Free energy of a three-state model with exclusions on the square lattice

Each site of the infinite square lattice is in one of the states a, b, c. Nearest neighbours may not form the pairs bc or cc, in either order. The states have activities (1, 1, 2). Bound κ = lim Z^(1/N), where Z sums these weights on a rectangle of N sites with free boundaries. The free energy per site is −kT ln κ.

Bounds are rounded outwards (lower ones down, upper ones up), and the gaps between them come from the printed numbers.

Let λₙ and μₙ be the growth factors of Z per row on an open strip and on a cylinder, with rows of n sites. Building Z column by column instead uses a matrix S that is symmetric, because the weights are mirror symmetric. Rayleigh's principle for S, with half of a strip as trial vector, gives κ^(n−m) ≥ λₙ/λₘ for odd m < n, and tr Sⁿ gives κⁿ ≤ μₙ for even n (Calkin–Wilf).

Each growth factor is the top eigenvalue of a transfer matrix T. Rows equivalent under spatial symmetry form one class. Entry (i, j) sums the weights of all rows of class j that can follow one of class i. Rows that are forbidden, or that nothing can follow, are left out.

Strip of 1, on a, b, c: T = [1 1 2; 1 1 0; 1 0 0] has the characteristic factor x³ − 2x² − 2x + 2, so λ₁ ≈ 2.4812.
Strip of 2, on aa, ab, ac, bb: T = [1 2 4 1; 1 2 2 1; 1 1 2 0; 1 2 0 1] has the characteristic factor x³ − 6x² + 2x + 8, so λ₂ ≈ 5.3460. Closing it changes nothing, so μ₂ = λ₂.
Strip of 3, on aaa, aab, aac, aba, abb, aca, bab, bac, bbb, cac: T = [1 2 4 1 2 2 1 4 1 4; 1 2 2 1 2 2 1 2 1 0; 1 1 2 1 1 2 0 0 0 0; 1 2 4 1 2 0 1 4 1 4; 1 2 2 1 2 0 1 2 1 0; 1 2 4 0 0 0 1 4 0 4; 1 2 0 1 2 2 1 0 1 0; 1 1 0 1 1 2 0 0 0 0; 1 2 0 1 2 0 1 0 1 0; 1 0 0 1 0 2 0 0 0 0] maps (59, 45, 28, 52, 38, 39, 36, 23, 29, 16) to (688, 522, 328, 610, 444, 453, 420, 272, 342, 189), so 522/45 ≤ λ₃ ≤ 272/23. Numerically, λ₃ ≈ 11.688.
Cylinder of 3, on aaa, aab, aac, abb, bbb: T = [1 3 6 3 1; 1 3 4 3 1; 1 2 4 1 0; 1 3 2 3 1; 1 3 0 3 1] has the characteristic factor x³ − 12x² + 16x + 32, so μ₃ ≈ 10.103.
Strip of 4, on aaaa, aaab, aaac, aaba, aabb, aaca, abab, abac, abba, abbb, acab, acac, baab, baac, babb, bbac, bbbb, caac: T = [1 2 4 2 2 4 2 4 1 2 4 8 1 4 2 4 1 4; 1 2 2 2 2 4 2 2 1 2 4 4 1 2 2 2 1 0; 1 1 2 2 1 4 1 2 1 1 2 4 0 0 0 0 0 0; 1 2 4 2 2 2 2 4 1 2 2 4 1 4 2 4 1 4; 1 2 2 2 2 2 2 2 1 2 2 0 1 2 2 2 1 0; 1 2 4 1 1 2 1 2 0 0 2 4 1 4 1 2 0 4; 1 2 2 2 2 2 2 2 1 2 2 4 1 2 2 2 1 0; 1 1 2 2 1 2 1 2 1 1 2 4 0 0 0 0 0 0; 1 2 4 2 2 0 2 4 1 2 0 0 1 4 2 4 1 4; 1 2 2 2 2 0 2 2 1 2 0 0 1 2 2 2 1 0; 1 2 2 1 1 2 1 2 0 0 2 4 1 2 1 2 0 0; 1 1 2 1 0 2 1 2 0 0 2 4 0 0 0 0 0 0; 1 2 0 2 2 4 2 0 1 2 4 0 1 0 2 0 1 0; 1 1 0 2 1 4 1 0 1 1 2 0 0 0 0 0 0 0; 1 2 0 2 2 2 2 0 1 2 2 0 1 0 2 0 1 0; 1 1 0 2 1 2 1 0 1 1 2 0 0 0 0 0 0 0; 1 2 0 2 2 0 2 0 1 2 0 0 1 0 2 0 1 0; 1 0 0 2 0 4 0 0 1 0 0 0 0 0 0 0 0 0] maps (40, 31, 20, 34, 26, 24, 28, 18, 29, 22, 20, 14, 24, 15, 20, 13, 17, 9) to (1020, 796, 512, 876, 652, 616, 708, 464, 732, 564, 510, 353, 608, 380, 520, 332, 432, 233), so 652/26 ≤ λ₄ ≤ 520/20. Numerically, λ₄ ≈ 25.533.
Cylinder of 4, on aaaa, aaab, aaac, aabb, abab, abac, abbb, acac, bbbb: T = [1 4 8 4 2 8 4 8 1; 1 4 6 4 2 6 4 4 1; 1 3 6 2 1 4 1 4 0; 1 4 4 4 2 4 4 0 1; 1 4 4 4 2 4 4 4 1; 1 3 4 2 1 4 1 4 0; 1 4 2 4 2 2 4 0 1; 1 2 4 0 1 4 0 4 0; 1 4 0 4 2 0 4 0 1] maps (42, 35, 24, 28, 31, 22, 24, 17, 20) to (976, 816, 558, 656, 724, 510, 564, 395, 472), so 510/22 ≤ μ₄ ≤ 472/20. Numerically, μ₄ ≈ 23.309.

Each eigenvalue lies between a Rayleigh quotient and the largest ratio (Tv)ᵢ/vᵢ of a positive vector (Collatz–Wielandt), and what follows uses those enclosures unrounded, or the exact values. The table takes the best m, and gives the least gap so far in ln κ over the estimated entropy, Δ ≈ 0.70 per site.
n | m | κ ≥ | κ ≤ | gap/Δ | time
2 | 1 | 2.1545 | 2.3122 | 10% | <0.01 s
3 | 1 | 2.1704 | – | 9.0% | <0.01 s
4 | 3 | 2.1845 | 2.1973 | 0.83% | <0.01 s
5 | 3 | 2.1848 | – | 0.82% | <0.01 s
6 | 5 | 2.1852 | 2.1873 | 0.14% | 0.01 s
7 | 5 | 2.1852 | – | 0.14% | <0.01 s
8 | 7 | 2.18530 | 2.18574 | 0.029% | 0.07 s
9 | 7 | 2.18531 | – | 0.028% | 0.06 s
10 | 9 | 2.185315 | 2.185415 | 0.0065% | 0.8 s
11 | 9 | 2.185315 | – | 0.0065% | 0.7 s
12 | 11 | 2.185315 | 2.185342 | 0.0018% | 10 s

Parity matters here: λ₃/λ₂ = 2.1864 exceeds κ and μ₃^(1/3) = 2.162 is below κ. The trial vector may also weight the states a, b, c along each side of the strip: (7, 6, 4) lifts √(λ₃/λ₁) from 2.17042 to 2.18448, and (8, 7, 5) lifts √(λ₅/λ₃) from 2.184831 to 2.185289.

Altogether 0.781759 ≤ ln κ ≤ 0.781773. With all weights raised to the powers 1 ∓ 0.01, μ₁₂ gives κ ≤ 2.183594 and κ ≤ 2.187108. As ln κ is convex in that power, chords to κ ≥ 2.185315 bound its slope, the mean log weight per site: 0.0787 ≤ ⟨ln w⟩ ≤ 0.0821. So the entropy has 0.6996 ≤ ln κ − ⟨ln w⟩ ≤ 0.7031.